Particular solutions in a convex pentagon

The vertices are A(0, 0), B(1, 0), C(2, 1), D(1, 2) and E(0, 1), anticlockwise. Enclose the lowest eigenvalues of the continuum −∇² with hard walls.

Bounds are rounded outwards (lower ones down, upper ones up), and the relative error ε is rounded up.

In polar coordinates about a corner, with θ = 0 on the next side and continuous across the polygon, write [ν] = J_ν(2.83r) sin νθ. If ν is a multiple of 180°/angle, this vanishes on both adjacent sides. The sum u of the terms below solves −∇²u = 2.83²u exactly, and is fitted to be small on the walls. Every fit starts from an accurate finite-element estimate of the level.

corner | angle | terms | r, θ at (0.8, 0.8) | value there
A | 90° | −5.37[2] − 5.85[6] | 1.131, 45.0° | −2.502149
B | 135° | 1.54[4/3] − 0.04[8/3] − 4.15[4] + 0.92[16/3] | 0.8246, 59.0° | 1.008307
C | 90° | 1.45[2] − 0.87[4] | 1.217, 54.5° | 0.742687
D | 90° | 1.45[2] + 0.87[4] | 1.217, 35.5° | 0.742687
E | 135° | 1.54[4/3] + 0.04[8/3] − 4.15[4] − 0.92[16/3] | 0.8246, 76.0° | 1.008307

side | u at its midpoint, corner by corner | proved bound on its size along the side
AB | 0.2509 + 0.0064 − 0.2606 = −0.0033 | 0.0069
BC | −1.1787 − 0.0262 + 1.2108 = 0.0059 | 0.0061
CD | 2.7481 − 1.3724 − 1.3724 = 0.0033 | 0.0041
DE | −1.1787 + 1.2108 − 0.0262 = 0.0059 | 0.0061
EA | −0.2606 + 0.0064 + 0.2509 = −0.0033 | 0.0069

On the disc of radius 0.7 about (0.8, 0.8), the angular mean of u is 0.9998 J₀(2.83r), whose square integrates to 0.9998²π×0.7²(J₀² + J₁²), with J₀ = 0.2349 and J₁ = 0.5779 at the rim. So ‖u‖ ≥ 0.773. Then ε = (wall maximum)√area/‖u‖ ≤ 0.0069√2.5/0.773 ≤ 0.015, and Moler–Payne puts a level between 2.83²/(1 ± ε), in [7.89, 8.14]. It is λ₁, since finite elements prove λ₂ ≥ 16.8. Longer sums, with the wavenumber refitted, give:

terms | relative error ε | lower | upper | time
16 | 0.0031 | 8.008 | 8.059 | 0.1 s
24 | 4.4×10⁻⁵ | 8.03291 | 8.03363 | 0.2 s
32 | 5.2×10⁻⁶ | 8.033224 | 8.033309 | 0.2 s
40 | 2.5×10⁻⁸ | 8.03326643 | 8.03326684 | 0.3 s

With one corner left out and all 32 terms placed at the others, ε is 0.017 without B (ν = 4/3), 0.017 without E (ν = 4/3), 5.8×10⁻⁷ without C (ν = 2), 5.8×10⁻⁷ without D (ν = 2) and 2.7×10⁻⁷ without A (ν = 2).

Higher levels are enclosed in the same way, and numbered by finite-element bounds on their neighbours.

level | the one before ≤ | the next ≥ | ε, 40 terms | enclosure
2 | 8.04 | 23.0 | 6.5×10⁻⁸ | 17.0276788 to 17.0276811
3 | 17.1 | 30.5 | 3.3×10⁻⁷ | 23.309989 to 23.310006
4 | 23.4 | 33.3 | 3.8×10⁻⁷ | 30.968230 to 30.968254